Local energies of the spin-½ Ising J₁–J₃ chain with a field along x

Each site n ∈ ℤ has a spin Sₙ of length ½ (ħ = 1), and

H = Σₙ [−SᶻₙSᶻₙ₊₁ − 0.75 SᶻₙSᶻₙ₊₃ − Sˣₙ].

Bound the ground-state energy per site, e, by Barta's inequality with Jastrow functions.

Bounds are rounded outwards (lower ones down, upper ones and ⟨H⟩ up), but a fraction's decimal after ≈ is rounded to the nearest. Gaps come from the printed bounds.

No off-diagonal element in the z basis is positive. The ground state is then nonnegative, so for any ψ > 0, e is an average of the local energy Hψ/ψ per site over configurations, and at least its minimum.

For ψ = 1 the local energy is −0.9375 on the repeated pattern ↑, −0.0625 on ↑↓, −29/48 on ↑↑↓ and −0.5 on ↑↑↑↓, and a search of all patterns finds nothing lower than −0.9375.

For ψ = Πₙ u^(2 SᶻₙSᶻₙ₊₁), lowering Sᶻₙ multiplies ψ by u^(−2Sᶻₙ₋₁ − 2Sᶻₙ₊₁) (with the values before the move).

pattern | local energy | at u = 4/3
↑ | −0.4375 − 0.5u⁻² | −0.7188
↑↓ | 0.4375 − 0.5u² | −0.4514
↑↑↓ | −0.4375 − (1/6)u² | −0.7338
↑↑↑↓ | −0.25 − 0.125(u⁻² + u²) | −0.5425

Each piece of the local energy depends on at most four consecutive spins, so a configuration is a path through overlapping words, and the lowest is a cycle. The table shows a few, including the lowest from a search of them all, the pattern ↑↑↓, so e ≥ −317/432 ≈ −0.7338. In units of 1/864, the pieces that depend on a word's last spin and on none later add up to −621 on ↑↑↑↑, −54 on ↑↑↑↓, −714 on ↑↑↓↑, −486 on ↑↑↓↓, −810 on ↑↓↑↑, −390 on ↑↓↑↓, −378 on ↑↓↓↑, −297 on ↑↓↓↓, −297 on ↓↑↑↑, −378 on ↓↑↑↓, −390 on ↓↑↓↑, −810 on ↓↑↓↓, −486 on ↓↓↑↑, −714 on ↓↓↑↓, −54 on ↓↓↓↑, −621 on ↓↓↓↓. With V equal to 0 on ↑↑↑, −256 on ↑↑↓, −176 on ↑↓↑, 0 on ↑↓↓, 0 on ↓↑↑, −176 on ↓↑↓, −256 on ↓↓↑, 0 on ↓↓↓, adding V(word without its first spin) − V(word without its last) brings each to −634 or more.

For ψ = Πₙ u^(2 SᶻₙSᶻₙ₊₁) v^(2 SᶻₙSᶻₙ₊₂) w^(2 SᶻₙSᶻₙ₊₃), lowering Sᶻₙ multiplies ψ by u^(−2Sᶻₙ₋₁ − 2Sᶻₙ₊₁) v^(−2Sᶻₙ₋₂ − 2Sᶻₙ₊₂) w^(−2Sᶻₙ₋₃ − 2Sᶻₙ₊₃).

pattern | local energy | at u = 5/4, v = 10/9, w = 6/5
↑ | −0.4375 − 0.5u⁻²v⁻²w⁻² | −0.6175
↑↓ | 0.4375 − 0.5u²v⁻²w² | −0.4738
↑↑↓ | −5/48 − (1/3)w⁻² − (1/6)u²v²w⁻² | −0.5589
↑↑↑↓ | −0.125(u⁻²v²w⁻² + u²v²w²) − 0.25v⁻² | −0.61831
↑↑↓↓ | −0.5v² | −0.6173
↑↑↑↓↓ | −0.1375 − 0.1u⁻²v²w² − 0.2v²w² | −0.6068

With words of seven spins, the search finds no cycle below the pattern ↑↑↑↓, so e ≥ −0.6184.

For ψ = Πₙ u^(2 SᶻₙSᶻₙ₊₁) v^(2 SᶻₙSᶻₙ₊₂) w^(2 SᶻₙSᶻₙ₊₃) t^(2 SᶻₙSᶻₙ₊₄), lowering Sᶻₙ multiplies ψ by u^(−2Sᶻₙ₋₁ − 2Sᶻₙ₊₁) v^(−2Sᶻₙ₋₂ − 2Sᶻₙ₊₂) w^(−2Sᶻₙ₋₃ − 2Sᶻₙ₊₃) t^(−2Sᶻₙ₋₄ − 2Sᶻₙ₊₄).

pattern | local energy | at u = 16/13, v = 19/17, w = 7/6, t = 18/17
↑ | −0.4375 − 0.5u⁻²v⁻²w⁻²t⁻² | −0.6107
↑↓ | 0.4375 − 0.5u²v⁻²w²t⁻² | −0.2986
↑↑↓ | −5/48 − (1/3)w⁻² − (1/6)u²v²w⁻²t² | −0.6088
↑↑↑↓ | −0.125(u⁻²v²w⁻²t⁻² + u²v²w²t⁻²) − 0.25v⁻²t⁻² | −0.5332
↑↑↑↑↓ | −0.0875 − 0.2(u⁻²t⁻² + v⁻²w⁻²) − 0.1u²v²w²t² | −0.61164
↑↑↓↓↓↓ | −1/48 − (1/6)(u⁻²w² + w⁻² + v²w²t²) | −0.6107

With words of nine spins, the search finds no cycle below the pattern ↑↑↑↑↓, so e ≥ −0.6117.

A matrix-product state of bond dimension 32 gives e ≤ −0.5851. Each row below optimizes one factor for every product of z components of its type and of even degree. The factors printed above were simplified, so a row of the same type can do better. A gap is the distance to −0.5851 as a fraction of |e| ≈ 0.5851.

products | factors | e ≥ | gap | some lowest patterns | ⟨H⟩ in ψ | time
pairs, distance ≤ 1 | 1 | −0.727 | 24% | ↑, ↑↑↓ | −0.534 | 0.01 s
pairs, distance ≤ 2 | 2 | −0.727 | 24% | ↑, ↑↑↓ | −0.530 | 0.01 s
pairs, distance ≤ 3 | 3 | −0.618 | 5.6% | ↑, ↑↑↑↓, ↑↑↓↓ | −0.566 | 0.02 s
pairs, distance ≤ 4 | 4 | −0.6112 | 4.5% | ↑, ↑↑↓, ↑↑↑↑↓ | −0.568 | 0.02 s
pairs, distance ≤ 5 | 5 | −0.610 | 4.3% | ↑, ↑↑↓, ↑↑↑↑↑↓ | −0.569 | 0.03 s
pairs, distance ≤ 6 | 6 | −0.607 | 3.7% | ↑, ↓, ↑↑↓ | not computed | 0.1 s
degree ≤ 4, distance ≤ 5 | 15 | −0.599 | 2.4% | ↑, ↓, ↑↑↓ | −0.574 | 0.1 s
degree ≤ 4, distance ≤ 6 | 26 | −0.5941 | 1.5% | ↑, ↓, ↑↑↑↑↑↑↓ | not computed | 0.8 s

So local energies and that state give −0.5941 ≤ e ≤ −0.5851. The lower bound comes from the optimized factors of the row “degree ≤ 4, distance ≤ 6”, by a separate certificate that is not printed. For comparison, locally translation-invariant density matrices on six spins give e ≥ −0.599 (0.1 s), a gap of 0.0139, which is 1.5 times wider than the 0.0090 of local energies.